A sum of squares for three coupled anharmonic coordinates

(a) A particle in three dimensions has H = −∇² + V with V = y⁴/2 + y²z² + z⁴ + x²/4 − xy/4 (ħ²/2m = 1). E₀ is its lowest energy. Enclose E₀ between a sum of squares and a Gaussian.
(b) As in (a), with V = y⁴/2 + y²z² + z⁴ + x² − xy/4.
(c) As in (a), with V = y⁴/2 + y²z² + z⁴ + 9x² − xy/4.

Bounds are rounded outwards (lower ones down, upper ones up). Gaps and percentages come from the rounded numbers as printed.

(a) For any real vector field W, H = ΣAᵢ†Aᵢ + U with Aᵢ = ∂ᵢ + Wᵢ and U = V + div W − |W|². So E₀ ≥ min U.

W = (2x/5, 2y/5, 2z/5) has div W = 6/5 and |W|² = 4x²/25 + 4y²/25 + 4z²/25, so
  U = y⁴/2 + y²z² + z⁴ + 9x²/100 − xy/4 − 4y²/25 − 4z²/25 + 6/5
    = (1/2)(y² + 2z²/3 − 37/75)² + (7/9)(z² + 19/175)² + y²z²/3 + (9/100)(x − 25y/18)² + 23y²/144 + 1871/1750
and E₀ ≥ 1871/1750 > 1.06.

W = (2x/5, y, 6z/5) has div W = 13/5 and |W|² = 4x²/25 + y² + 36z²/25, so
  U = y⁴/2 + y²z² + z⁴ + 9x²/100 − xy/4 − y² − 36z²/25 + 13/5
    = (1/2)(y² + z² − 6/5)² + (1/2)(z² − 6/25)² + (9/100)(x − 25y/18)² + 19y²/720 + 1157/625
and E₀ ≥ 1157/625 > 1.85.

Upper bound. Let ψ² be Gaussian with covariance C = [[α, κ, 0], [κ, β, 0], [0, 0, δ]] and mean 0, so that its kinetic energy is tr C⁻¹/4. Here ⟨V⟩ = 3β²/2 + βδ + 3δ² + α/4 − κ/4. With α = 1, β = 1/3, δ = 1/3 and κ = 1/30, E₀ ≤ (75/299 + 225/299 + 3/4) + (1/6 + 1/9 + 1/3 + 1/4 − 1/120) < 2.61.

So 1.85 ≤ E₀ ≤ 2.61, a gap of 30% of the zero-point energy (2.54). Numerically (uncertified) E₀ ≈ 2.541. On the same scale the lower bounds 1.06 and 1.85 miss it by 58% and 27%, and the upper by 2.7%.

(b) W = (9x/10, 9y/10, 9z/10) has div W = 27/10 and |W|² = 81x²/100 + 81y²/100 + 81z²/100, so
  U = y⁴/2 + y²z² + z⁴ + 19x²/100 − xy/4 − 81y²/100 − 81z²/100 + 27/10
    = (1/2)(y² + 9z²/10 − 187/200)² + (119/200)(z² + 9/340)² + y²z²/10 + (19/100)(x − 25y/38)² + 13y²/304 + 19231/8500
and E₀ ≥ 19231/8500 > 2.262.

W = (7x/8, y, 5z/4) has div W = 25/8 and |W|² = 49x²/64 + y² + 25z²/16, so
  U = y⁴/2 + y²z² + z⁴ + 15x²/64 − xy/4 − y² − 25z²/16 + 25/8
    = (1/2)(y² + z² − 11/10)² + (1/2)(z² − 37/80)² + (15/64)(x − 8y/15)² + y²/30 + 30887/12800
and E₀ ≥ 30887/12800 > 2.413.

Upper bound. Here ⟨V⟩ = 3β²/2 + βδ + 3δ² + α − κ/4. With α = 1/2, β = 1/3, δ = 1/3 and κ = 0, E₀ ≤ (1/2 + 3/4 + 3/4) + (1/6 + 1/9 + 1/3 + 1/2) = 28/9 < 3.112.

So 2.413 ≤ E₀ ≤ 3.112, a gap of 23% of the zero-point energy (3.05). Numerically (uncertified) E₀ ≈ 3.0458. On the same scale the lower bounds 2.262 and 2.413 miss it by 26% and 21%, and the upper by 2.2%.

(c) W = (x, y, z) has div W = 3 and |W|² = x² + y² + z², so
  U = y⁴/2 + y²z² + z⁴ + 8x² − xy/4 − y² − z² + 3
    = (1/2)(y² + z² − 6/5)² + z⁴/2 + 8(x − y/64)² + 507y²/2560 + z²/5 + 57/25
and E₀ ≥ 57/25 = 2.28.

W = (29x/10, y, 6z/5) has div W = 51/10 and |W|² = 841x²/100 + y² + 36z²/25, so
  U = y⁴/2 + y²z² + z⁴ + 59x²/100 − xy/4 − y² − 36z²/25 + 51/10
    = (1/2)(y² + z² − 103/100)² + (1/2)(z² − 41/100)² + (59/100)(x − 25y/118)² + 83y²/23600 + 8971/2000
and E₀ ≥ 8971/2000 > 4.485.

W = (89x/30 − y/30, y − x/30, 6z/5) has div W = 31/6 and |W|² = 3961x²/450 − 119xy/450 + 901y²/900 + 36z²/25, so
  U = y⁴/2 + y²z² + z⁴ + 89x²/450 + 13xy/900 − 901y²/900 − 36z²/25 + 31/6
    = (1/2)(y² + z² − 91/90)² + (1/2)(z² − 79/180)² + (89/450)(x + 13y/356)² + 6239y²/640800 + z²/100 + 59087/12960
and E₀ ≥ 59087/12960 > 4.559.

Upper bound. Here ⟨V⟩ = 3β²/2 + βδ + 3δ² + 9α − κ/4. With α = 1/6, β = 1/3, δ = 1/3 and κ = 0, E₀ ≤ (3/2 + 3/4 + 3/4) + (1/6 + 1/9 + 1/3 + 3/2) = 46/9 < 5.112.

So 4.559 ≤ E₀ ≤ 5.112, a gap of 11% of the zero-point energy. Numerically (uncertified) E₀ ≈ 5.0483. On the same scale the lower bounds 2.280, 4.485 and 4.559 miss it by 55%, 11% and 9.7%, and the upper by 1.3%.